The Hartree–Fock weight in isocyanuric acid, from energy moments

Isocyanuric acid, C₃H₃N₃O₃, is the planar ring NH–C(O)–NH–C(O)–NH–C(O), numbered 1 to 6 in that order, with O7 on C2, O8 on C4 and O9 on C6. The ring atoms lie on a circle in the yz plane, with z pointing from its centre to N1 and numbers increasing from +z towards +y, and outside bonds are radial. Its bonds, and their symmetric copies, are N1–C2 = 1.39, C2–O7 = 1.21 and N–H = 1.01 Å. Ĥ is the Coulomb Hamiltonian of 12 π electrons (54 more are frozen) in 9 orbitals: π₁² π₂² π₃² π₄² π₅² π₆² of Hartree–Fock (RHF) in cc-pVDZ, and the 3 virtual π combinations closest to the STO-3G space. Its rounded integrals define a finite-basis problem, not the continuum one. Energies are in mEh, with totals counted from E(RHF) = −503.417 Eh. The Fock levels are π₁ −710, π₂ −612, π₃ −612, π₄ −463, π₅ −463, π₆ −445, π₇ 215, π₈ 215 and π₉ 343. Percentages are uncertified weights of vectors in excitations i → a of the RHF determinant (only the largest are listed).

ψ is the lowest of 1292 ¹A₁ states (in C₂v), with energy E₀. Bound w = |⟨Φ|ψ⟩|², for the RHF determinant Φ, from its Lanczos coefficients a_k (diagonal) and b_k, which encode its energy moments, and a sharp floor under the second level. Bounds are rounded outwards. Widths are taken from the printed bounds; other table entries, intermediate steps and diagnostics use unrounded values.

As exceptions, (V/D)², the share of the variance and the share of the slack come from the printed numbers.

The second ¹A₁ level (53% π₆ → π₈), rounded down, is β = 343. A verified Cholesky factorization of Ĥ − β plus a rank-one term proves that only ψ lies below it (this step needs the whole matrix, and is not timed below). So w is Φ's whole weight below 343. These are the heaviest excitations in ψ, each with the norm V and mean energy D of its part of ĤΦ, and the first-order weight (V/D)² (all uncertified):
excitation | coupling V | energy D | (V/D)² | weight in ψ
π₄ π₆ → π₇ π₉ | 61 | 1241 | 0.0024 | 0.0035
π₅ π₆ → π₈ π₉ | 61 | 1241 | 0.0024 | 0.0035
π₃² → π₈² | 57 | 1174 | 0.0024 | 0.0024
π₂² → π₇² | 57 | 1174 | 0.0024 | 0.0024
π₆² → π₇² | 43 | 985 | 0.0019 | 0.0022

Their V² make up 24% of the variance, b₁² = 255.85². With a₁ = 0, Cantelli's inequality gives w ≥ 343²/(343² + 255.85²) ≈ 0.642. Next, a₂ = 1117.87, so the Ritz values are 558.935 ∓ √(558.935² + 255.85²) = −55.77 and 1173.64. As E₀ is below the first, averaging (Ĥ − 1173.64)² in Φ gives w ≤ (255.85² + 1173.64²)/1229.41² ≈ 0.955 (Gauss). For the other side, the pivots of the Lanczos matrix minus β start from d₁ = −343, with d₂ = 1117.87 − 343 + 255.85²/343 = 965.7. Closing the chain with a* = β + b₂²/d₂ = 343 + 404.07²/965.7 = 512.1 makes β an eigenvalue, with the levels −71.9, 343 and 1358.9 (Gauss–Radau) and the lowest eigenvector (1, −0.2811, 0.1945). No spectrum with these moments has less weight below β (Chebyshev–Markov–Stieltjes), so w ≥ 1/(1 + 0.2811² + 0.1945²) ≈ 0.895.

Repeating this for 7 steps (4 ms to find a_k and b_k), the lowest levels also enclose E₀ (Lehmann, Ritz). The last column uses the uncertified w = 0.93797:
k | a_k | b_k | d_k | a* | E₀ ≥ | E₀ ≤ | w ≥ | w ≤ | width/(1 − w)
1 | 0 | 256 | −343 | 152 | −190.9 | 0 | 0.642 | 1 | 5.8
2 | 1118 | 404 | 966 | 512 | −72.0 | −55.7 | 0.895 | 0.955 | 0.97
3 | 1765 | 792 | 1253 | 844 | −63.2 | −60.1 | 0.930 | 0.946 | 0.26
4 | 1638 | 925 | 794 | 1420 | −62.26 | −61.34 | 0.9351 | 0.9409 | 0.094
5 | 2533 | 945 | 1114 | 1145 | −61.98 | −61.73 | 0.9369 | 0.9388 | 0.031
6 | 2233 | 739 | 1088 | 845 | −61.882 | −61.833 | 0.93768 | 0.93813 | 0.0073
7 | 2484 | 1038 | 1639 | 1000 | −61.858 | −61.846 | 0.93791 | 0.93803 | 0.0019

At k = 3, 50% of the slack is in the lower bound, whose spectrum puts 0.026 at 343. The true second level has no weight, and the heaviest excited levels have 0.014 at 495 (37% π₃ → π₈), 0.014 at 1047 (7.8% π₂ π₃ → π₇ π₈) and 0.0094 at 1060 (8.9% π₂ π₃ → π₇ π₈), uncertified. Lowering β to 141 or 19 would leave w ≥ 0.901 or 0.749. Knowing E₀ = −61.85 would give Eckart's w ≥ 343/404.85 ≈ 0.847, and Gordon's w ≤ 1/(1 + (61.85/255.85)²) ≈ 0.945, and then [0.9313, 0.9401] at k = 2, [0.9366, 0.9384] at k = 3 and [0.93753, 0.93806] at k = 4.